Do 3pσ and 3dπ cross in NeH¹⁰⁺?

An electron in ℝ³ has H = −½Δ − 10/r_A − 1/r_B in atomic units, with A and B fixed R apart. In ξ = (r_A+r_B)/R and η = (r_B−r_A)/R, the level 3pσ has axial angular momentum m = 0, one node in ξ and one node in η, and 3dπ has m = 1, no node in ξ and one node in η (the names are those of the united atom). Are their energies E(R) ever equal?

Bounds are rounded outwards (lower ones down, upper ones up). The column "apart by at least" and the percentage come from the printed bounds.

3pσ starts from charge 11's 3p as −121/18 − (484/81)R². 2sσ and 3pσ never cross, so at large R they end at −25/2 (n = 2 on A) and −50/9 (n = 3 on A), 3pσ with parabolic numbers n₁ = 1, n₂ = 1. There it is about −50/9 − 1/R.
3dπ starts from charge 11's 3d as −121/18 − 0.4268R². 2pπ and 3dπ never cross, so at large R they end at −25/2 (n = 2 on A) and −50/9 (n = 3 on A), 3dπ with parabolic numbers n₁ = 0, n₂ = 1. There it is about −50/9 − 1/R − 9/(20R²).
These series put 3pσ lower at small R and 3dπ lower at large R.

With E = −2p²/R², 2r_Ar_B(H−E) is the sum of X = −∂(ξ²−1)∂ + m²/(ξ²−1) + p²(ξ²−1) − 11Rξ on ξ > 1 and Y = −∂(1−η²)∂ + m²/(1−η²) + p²(1−η²) − 9Rη on |η| < 1. 3pσ pairs X's second eigenvalue α with Y's second β, and 3dπ the lowest with the second. As α + β grows with p and vanishes at the level, a level is above a trial energy exactly when its α + β > 0 there. On Laguerre and Legendre series, X and Y are diagonal plus a sum of squares. Dropping the squares beyond a cut gives exact floors under α and β, and zeroing the coefficients beyond it gives ceilings.
At R = 0.4 and p = 0.737, 3pσ has α ≤ −2.92 and β ≤ 2.90, so α + β ≤ −0.02; 3dπ has α ≥ −6.41 and β ≥ 6.44, so α + β ≥ 0.03. So 3pσ < −2(0.737/0.4)² < 3dπ.
At R = 0.6 and p = 1.097, 3pσ has α ≥ −3.41 and β ≥ 3.45, so α + β ≥ 0.04; 3dπ has α ≤ −7.01 and β ≤ 6.96, so α + β ≤ −0.05. So 3dπ < −2(1.097/0.6)² < 3pσ.
Hence they cross between 0.4 and 0.6. At 0.6, cuts at N Laguerre and L Legendre terms give:
N | L | 3dπ | 3pσ | apart by at least | time
3 | 3 | [−7.86, −6.65] | [−7.71, −6.39] | overlap | 5 ms
3 | 5 | [−6.741, −6.735] | [−6.666, −6.646] | 0.069 | 5 ms
3 | 7 | [−6.7360, −6.7356] | [−6.6477, −6.6476] | 0.0879 | 5 ms

Bisecting [0.4, 0.6], with cuts that enclose each level to 1/30 of their difference before rounding:
R | 3pσ | 3dπ | lower | N, L (each the larger of the two levels')
0.5 | [−6.741, −6.740] | [−6.752, −6.751] | 3dπ | 4, 6
0.45 | [−6.787, −6.785] | [−6.755, −6.754] | 3pσ | 3, 6
0.48 | [−6.7592, −6.7589] | [−6.7531, −6.7530] | 3pσ | 4, 6
0.49 | [−6.7498, −6.7497] | [−6.7524, −6.7522] | 3dπ | 4, 7
0.485 | [−6.7545, −6.7543] | [−6.7528, −6.7526] | 3pσ | 4, 7
0.488 | [−6.75165, −6.75163] | [−6.75248, −6.75245] | 3dπ | 5, 7
0.486 | [−6.75349, −6.75347] | [−6.75263, −6.75260] | 3pσ | 5, 7
0.487 | [−6.752558, −6.752557] | [−6.752531, −6.752529] | 3pσ | 6, 8
A crossing lies in [0.487, 0.488], a range of 0.21%. The product RE falls as R grows, by the virial theorem, so the energy there is between 0.488×(−6.7517)/0.487 ≥ −6.766 and 0.487×(−6.7525)/0.488 ≤ −6.738, using long cuts for 3pσ's floor at 0.488 and its ceiling at 0.487.

There, uncertified, 3pσ has kinetic energy 6.30, ⟨ξ⟩ = 2.37 and ⟨η⟩ = −0.08 in its eigenfunctions of X and Y, and 3dπ has 6.72, 2.97 and −0.05, so the slopes differ by 0.42/0.487 ≈ 0.86.

Since RE falls, on a stretch [x, y] the difference 3pσ − 3dπ is at least (y × 3pσ's floor at y − x × 3dπ's ceiling at x)/y:
on [1.166, 1.2], (1.166×6.48 − 1.2×6.26)/1.2 ≥ 0.0364;
on [1.132, 1.166], (1.132×6.5 − 1.166×6.28)/1.166 ≥ 0.0304;
on [1.099, 1.132], (1.099×6.52 − 1.132×6.29)/1.132 ≥ 0.0399;
on [1.067, 1.099], (1.067×6.53 − 1.099×6.31)/1.099 ≥ 0.0298;
on [1.036, 1.067], (1.036×6.55 − 1.067×6.33)/1.067 ≥ 0.0297;
on [1.006, 1.036], (1.006×6.57 − 1.036×6.34)/1.036 ≥ 0.0397;
on [0.977, 1.006], (0.977×6.58 − 1.006×6.36)/1.006 ≥ 0.0303;
on [0.6, 0.6046], (0.6×6.735 − 0.6046×6.644)/0.6046 ≥ 0.0397.
With 24 more such stretches, not shown, that excludes a crossing from 0.6 to 1.2.